Partition function of an Ising ferromagnet on a random graph

Spins σ = ±1 on sites a to o have H = −ΣJσσ′ over 30 bonds.
J = 1: ah, bj, bl, cd, cl, dh, dj, eg, go, hi, il, lm
J = 2: ac, ag, cg, co, ei, fj, gh, hk, im
J = 3: am, bf, bk, ch, dk, fn, ho, kn, ln
Bound ln Z at kT = 6.

Bounds are rounded outwards (lower ones down, upper ones up), and the gaps between them come from the printed numbers.

As a trial state, keep only the tree ac, am, bf, cg, ch, dk, ei, fj, fn, hk, ho, im, kn, ln. Correlations multiply along it, with t₁ = tanh(1/6) = 0.1651, t₂ = tanh(1/3) = 0.3215 and t₃ = tanh(1/2) = 0.4621, so the other bonds' J⟨σσ⟩ are: ag via c, 2t₂²; ah via c, t₂t₃; bj via f, t₂t₃; bk via fn, 3t₃³; bl via fn, t₃³; cd via hk, t₂t₃²; cl via hkn, t₂t₃³; co via h, 2t₃²; dh via k, t₂t₃; dj via knf, t₂t₃³; eg via imac, t₂⁴t₃; gh via c, 2t₂t₃; go via ch, t₂t₃²; hi via cam, t₂²t₃²; il via machkn, t₂³t₃⁴; lm via nkhca, t₂²t₃⁴. Gibbs–Bogoliubov adds (2t₂² + 5t₂t₃ + 2t₃² + 2t₂t₃² + 4t₃³ + t₂²t₃² + 2t₂t₃³ + t₂⁴t₃ + t₂²t₃⁴ + t₂³t₃⁴)/T to 15 ln 2 + 6 ln cosh(1/3) + 8 ln cosh(1/2), so ln Z ≥ 12.019. Retuning the tree's correlations gives 12.352, with cg moving most, to 0.74.

If a random tree contains each bond with probability ρ, then H is the mean of tree models with couplings J/ρ, and convexity bounds ln Z from above. With the three trees
ah, bf, bj, bl, cl, co, dh, dk, ei, fn, gh, hi, ho, lm
ac, am, bf, bk, cd, ch, dj, eg, gh, go, il, im, kn, ln
ag, am, bk, cg, ch, dk, ei, fj, fn, hk, ho, im, kn, ln
equally likely, ln Z ≤ 15 ln 2 + 2 ln cosh(1) + 6 ln cosh(1/2) + 6 ln cosh(3/4) ≤ 13.536. Weighting all spanning trees by Π|J| makes ρ = |J| times the effective resistance: it runs from about 0.23 on ah to about 0.75 on ei. The unrounded values give 13.555.

Any n sites can hold Σρ ≤ n − 1, and within that limit the best ρ evens out |J|/ρ. Taking the densest part each time, and then contracting it, gives the bonds among a, c, g, h, o, with Σ|J| = 18 for four tree bonds; then am, bf, bj, bk, bl, cd, cl, dh, dj, dk, fj, fn, hi, hk, il, im, kn, lm, ln, with Σ|J| = 36 for nine tree bonds; then eg, ei, with Σ|J| = 3 for one tree bond. So ln Z ≤ 15 ln 2 + 4 ln cosh(3/4) + 9 ln cosh(2/3) + ln cosh(1/2) ≤ 13.418, whatever the signs.

Splitting Z by the relative signs of some spins merges them into one, which feels the sum of their fields. Each line bounds one branch's ln Z with its own best ρ, after any constant ΣJσσ′/T among the merged spins.
b = n: field 6f + j + 6k + 4l; 14 ln 2 + 2 ln cosh(1) + 4 ln cosh(3/4) + 6 ln cosh(2/3) + ln cosh(1/2) ≤ 12.970
b = −n: field j − 2l; 14 ln 2 + 4 ln cosh(3/4) + 2 ln cosh(7/12) + 4 ln cosh(1/2) + 3 ln cosh(1/3) ≤ 11.704
b = n = f: field 3j + 6k + 4l; 1 + 13 ln 2 + ln cosh(1) + 4 ln cosh(3/4) + 6 ln cosh(2/3) + ln cosh(1/2) ≤ 12.8428
b = n = −f: field −j + 6k + 4l; −1 + 13 ln 2 + ln cosh(1) + 4 ln cosh(3/4) + 5 ln cosh(2/3) + ln cosh(1/2) + ln cosh(1/3) ≤ 10.6899
b = −n = f: field 3j − 2l; 13 ln 2 + 4 ln cosh(3/4) + 2 ln cosh(7/12) + 6 ln cosh(1/2) ≤ 11.0873
b = −n = −f: field −j − 2l; 13 ln 2 + 4 ln cosh(3/4) + 2 ln cosh(7/12) + 4 ln cosh(1/2) + 2 ln cosh(1/3) ≤ 10.9562
The table sums Z over these branches and those of further splits, giving each its own retuned tree for the lower bound. The spins are picked greedily for the upper bound, in an untimed search. Gaps are relative to ln Z − 15 ln 2, which by enumeration is 2.290.
spins merged | ln Z ≥ | ln Z ≤ | gap | time
bn | 12.478 | 13.219 | 32% | 0.2 s
bnf | 12.481 | 13.208 | 32% | 0.4 s
bnfd | 12.504 | 13.198 | 30% | 0.6 s
bnfdh | 12.537 | 13.131 | 26% | 0.9 s
bnfdhc | 12.605 | 12.928 | 14% | 1 s
bnfdhcm | 12.662 | 12.806 | 6.3% | 2 s
bnfdhcmg | 12.673 | 12.755 | 3.6% | 4 s

Of eleven rings of 3 bonds, none is frustrated; of 21 rings of 4 bonds, none is frustrated. Enumeration gives the levels −57 (×2), −51 (×2), −49 (×2), −47 (×2), … and ln Z = 12.687. Bethe's choice ρ = 1 gives 12.135, which the bounds already show to be too low. At other temperatures, without branching, ln Z is bounded as follows.
T | tree ≥ | exact | reweighted ≤
24 | 10.48 | 10.52 | 10.60
12 | 10.78 | 10.90 | 11.20
3 | 20.03 | 20.09 | 20.62
3/2 | 38.71 | 38.72 | 38.77